Exactly solvable pieces for the mixed-spin (3/2, 2) Heisenberg model on a bond-depleted simple cubic lattice, J = (1, 3/4, −2/3)

Spins 3/2 (A sites) and 2 (B sites) sit on an infinite simple cubic lattice with 2/9 of its bonds removed. Its 3D cell has six sites (A1 to A4, B1, B2), and B1(−1,0,0) is B1 shifted by (−1,0,0) cells. Each cell's 14 bonds form three symmetry classes:
class 1, J₁ = 1: A1–B1, A1–B1(−1,0,0), A2–B1, A2–B1(−1,0,0), A3–B2, A3–B2(1,0,0), A4–B2, A4–B2(1,0,0) (making one-dimensional strands)
class 2, J₂ = 3/4: A1–A2(0,0,1), A1–A2(−1,0,1), A3–A4(0,0,1), A3–A4(−1,0,1) (making chains)
class 3, J₃ = −2/3: A1–A3, A2–A4(0,1,0) (making dimers)
H = Σ J Sᵢ·Sⱼ counts each bond once, with ħ = 1. Bound the ground-state energy per site, e.

Decimal bounds are rounded outwards (lower ones down, upper ones up). Gaps and percentages come from the printed numbers.

Let cₖ be the mean of ⟨S·S⟩ over class k. The classes have 4/3, 2/3 and 1/3 bonds per site, so e = (4/3)c₁ + (1/2)c₂ − (2/9)c₃. An operator inequality on a small piece, averaged over its symmetry copies, constrains c₁, c₂ and c₃ in any state. Minimizing e under such constraints gives a lower bound. A piece's sites are numbered as listed, and a sum of spins shares its letter with its quantum number.

Single bonds allow −9/2 ≤ c₁ ≤ 3 for spins 3/2 and 2 and −15/4 ≤ c₂, c₃ ≤ 9/4 for spins 3/2 and 3/2, so e ≥ −67/8, with the optimum c = (−9/2, −15/4, 9/4).

Stars.
(a) On the four-arm star {B1, A1, A2, A1(1,0,0), A2(1,0,0)}, K = S₂+S₃+S₄+S₅ and T = S₁+K give S₁·K = (1/2)T(T+1) − (1/2)K(K+1) − 3, with minimum −14 at (K, T) = (6, 4) (next −12 at (5, 3), then −10 at (4, 2)). Its four bonds of class 1 give 4c₁ ≥ −14, which the last optimum's −18 violates.
(b) On the four-arm star {A1, A2(0,0,1), A2(−1,0,1), B1, B1(−1,0,0)}, K = S₂+S₃+S₄+S₅ and T = S₁+K give S₁·K = (1/2)T(T+1) − (1/2)K(K+1) − 15/8, with minimum −12 at (K, T) = (7, 11/2) (next −21/2 at (6, 9/2), then −9 at (5, 7/2)). Its bonds 1–4, 1–5 (class 1) and 1–2, 1–3 (class 2) give 2c₁ + 2c₂ ≥ −12, which the last optimum's −33/2 violates.
By c₃ ≤ 9/4, (a) and (b), e = (2/9)(−c₃) + (5/24)(4c₁) + (1/4)(2c₁ + 2c₂) ≥ −1/2 − 35/12 − 3 = −77/12, now at c = (−7/2, −5/2, 9/4).

Complete multipartite pieces.
(c) On the square {A1, A2, B1, B1(−1,0,0)} (opposite corners first), K = S₁+S₂, L = S₃+S₄ and T = K+L give K·L = (1/2)T(T+1) − (1/2)L(L+1) − (1/2)K(K+1), with minimum −15 at (K, L, T) = (3, 4, 1) (next −13 at (3, 4, 2)). Its four bonds of class 1 give 4c₁ ≥ −15, which the last optimum's −14 satisfies.
They gain nothing, as c = (−7/2, −5/2, 9/4) still satisfies both inequalities kept for these pieces. The other is 2c₁ + 2c₂ ≥ −27/2, from equal weights on the square {A1, A1(1,0,0), A2(0,0,1), B1} (opposite corners first).

Trial states give upper bounds.
Put B1 and B2 down and A1, A2, A3 and A4 up, reversing with each step along the third axis. Then 8 of 8, 4 of 4 and 0 of 2 bonds are antiparallel, so c = (−3, −9/4, 9/4) and e ≤ −45/8 = −5.625.
On each antiparallel bond, with i up and j down, now apply exp(−2iθ SˣᵢSʸⱼ), and write s = sin θ, u = cos θ. These gates commute, and a partner of spin S shortens a site's mean spin by u^(2S). Summing 2S over a site's partners gives m = 14 (A1, A2, A3, A4) and 12 (B1, B2). With g = uᵐ⁻¹, a gated bond's ⟨S·S⟩ is multiplied by gᵢgⱼ + s(gᵢ + gⱼ), and any other's by u^(2S) for each partner that its ends don't share:
  c₁ = −3u²⁴ − 3su¹¹ − 3su¹³
  c₂ = −(9/4)u²⁶ − (9/2)su¹³
  c₃ = (9/4)u²⁸
At s = 0.07, c ≈ (−3.2361, −2.4159, 2.1005) and e ≤ −5.9895.

Each row keeps the pieces above it, except in the last column. Gaps run from the exact fractions above to the −5.9895 of the gated state, relative to its magnitude.
pieces added | inequalities kept for these pieces (the strongest for each left side) | e ≥ | gap | e ≥ from these and single bonds
single bonds | 6 | −8.3750 | 40% | −8.3750
stars | 13 | −6.4167 | 7.1% | −6.4167
complete multipartite pieces | 2 | −6.4167 | 7.1% | −7.0000
The last column also rests on:
  for complete multipartite pieces, e = (2/9)(−c₃) + (5/24)(4c₁) + (1/4)(2c₁ + 2c₂) ≥ −1/2 − 25/8 − 27/8 = −7
Of the inequalities kept in all rows together, eleven aren't printed above, as no bound in the table needs them.

So −6.4167 ≤ e ≤ −5.9895. The gated state leaves slack 0.1495 in c₃ ≤ 9/4, 1.0556 in (a) and 0.6960 in (b). Multiplied by 2/9, 5/24 and 1/4, that is 8%, 51% and 41% of the gap of 0.4272. With e ≤ −5.9895, single bonds and the lettered inequalities force −3.500 ≤ c₁ ≤ −2.987; −3.013 ≤ c₂ ≤ −1.645; c₃ ≥ 0.327.